18 + 1 unequal charges on the sphere S² with the logarithmic repulsion −ln r

19 classical particles lie on the unit sphere in ℝ³: 18 of kind A with charge q = 1 and 1 of kind B with charge q = 2. A pair at chord distance r has the energy qq′ times −ln r. Enclose the lowest total energy E₀.

Bounds are rounded outwards (lower ones down, upper ones up). Unless stated otherwise, gaps come from the printed bounds.

With t = x·y = 1 − r²/2, two unit charges have f(t) = −½ ln(2 − 2t). The zonal polynomials of S² are P₁ = t, P₂ = (3t² − 1)/2, P₃ = (5t³ − 3t)/2, P₄ = (35t⁴ − 30t² + 3)/8, … By the addition theorem, Σ_ij z_i z_j P_k(t_ij) ≥ 0 for any weights z.

First take z = q. Then any h = Σ c_k P_k ≤ f with c₁, c₂, … ≥ 0 gives E₀ ≥ [400c₀ − 22h(1)]/2, as Σq = 20 and Σq² = 22. That is the Delsarte–Yudin problem for M = 200/11 ≈ 18.182 equal particles. If their low multipoles vanished, a particle's partners would have Σ t^j = M⟨t^j⟩ − 1, with the uniform average ⟨t^j⟩, that is −1, 5.0606, −1, 2.6364, −1, 1.5974, … The best h of degree m touches f at the nodes t of their Gauss or Radau rule, with weights w, and proves 11 Σ w f. The table uses the unrounded t and w.
m | t (w) | f(t) | lower bound
1 | −0.058 (17.18) | −0.3749 | −70.9
2 | −1 (4.25), 0.251 (12.94) | −0.6931, −0.2021 | −61.14
3 | −0.610 (8.39), 0.469 (8.79) | −0.5848, −0.02988 | −56.89
4 | −1 (1.82), −0.357 (8.48), 0.560 (6.88) | −0.6931, −0.4992, 0.06401 | −55.640
5 | −0.808 (4.33), −0.132 (7.23), 0.613 (5.63) | −0.6426, −0.4086, 0.1280 | −55.153
6 | −1 (0.78), −0.692 (4.56), −0.058 (6.53), 0.625 (5.31) | −0.6931, −0.6097, −0.3749, 0.1434 | −55.080

A single h touches f at the same t for all pairs, whatever their charges. Instead give pairs of the kinds a and b their own h_ab = c_ab + Σ G_k[a, b] P_k ≤ f. If the matrices G_k are positive semidefinite, each multipole term T_k = ½ Σ_ij q_i q_j G_k[a_i, a_j] P_k(t_ij) is nonnegative, and E is a constant plus Σ_pairs qq′(f − h_ab) + Σ T_k. A certificate of degree 4, checked in interval arithmetic, is
h_AA = −0.232581 + 0.64831 P₁ + 0.26542 P₂ + 0.11361 P₃ + 0.03593 P₄
h_AB = −0.239543 + 0.62394 P₁ + 0.23519 P₂ + 0.08594 P₃ + 0.02108 P₄
The lone B has no pair of its own, and G_k[B, B] = 0.60049, 0.20841, 0.06501, 0.01237. The G_k pass an exact positivity test, with determinants 2.5×10⁻⁶, 1.8×10⁻⁶, 1.0×10⁻⁷, 8.8×10⁻⁸. The constant is qq′c_ab for each pair, less ½q² Σ_k G_k[a, a] for each particle:
E₀ ≥ 153 × (−0.232581) + 36 × (−0.239543) − 9 × 1.06327 − 2 × 0.88628 = −55.550431.

Semidefinite programs give the best certificates. The middle columns are the dual optimum's nearest shell with at least 0.05 partners, as t (partners), and are uncertified.
degree | A around A | A around B | lower bound | seconds
1 | −0.047 (17) | −0.105 (18) | −70.9 | 0.08
2 | 0.266 (12.8) | 0.181 (13.61) | −61.10 | 0.1
4 | 0.583 (6.75) | 0.437 (7.88) | −55.550 | 0.2
5 | 0.641 (5.42) | 0.458 (7.35) | −55.031 | 0.3
7 | 0.655 (5.02) | 0.509 (6.19) | −54.9141 | 0.4
12 | 0.657 (4.95) | 0.506 (6.19) | −54.9074 | 0.6
20 | 0.657 (4.94) | 0.506 (6.2) | −54.9072 | 1.2

The best of 800 numerical descents (point group Cs) has its nearest pairs in these ranges (up to four in a row).
pairs | t (partners) | energy of all such pairs
A around A | 0.72 to 0.58 (4.56), 0.48 (0.22), 0.42 to 0.4 (0.22), 0.31 (0.22) | −42.77077
A around B | 0.51 to 0.42 (7), −0.22 to −0.3 (7), −0.84 (4) | −12.08366
So −54.9072 ≤ E₀ ≤ −54.8544. Relative to the correlation energy (the 18.35 saved over random positions), the gap is 1.2% with a single h of degree 6, and with matrices 87% at degree 1, 34% at 2, 3.8% at 4, 0.96% at 5, 0.33% at 7, 0.29% at 12 and 0.29% at 20.

From unrounded values, the last gap comes from f − h on AA pairs (46%), T₇ (10%), T₉ (9%), T₁₀ (9%) and other terms, each no larger (26% in all). In the degree-20 certificate, the top eigenvectors of G₁, G₂, …, times the charges, weight a B 1.9, 1.69, 1.38, 0.94, 0.33 times as much as an A, against the charge ratio 2.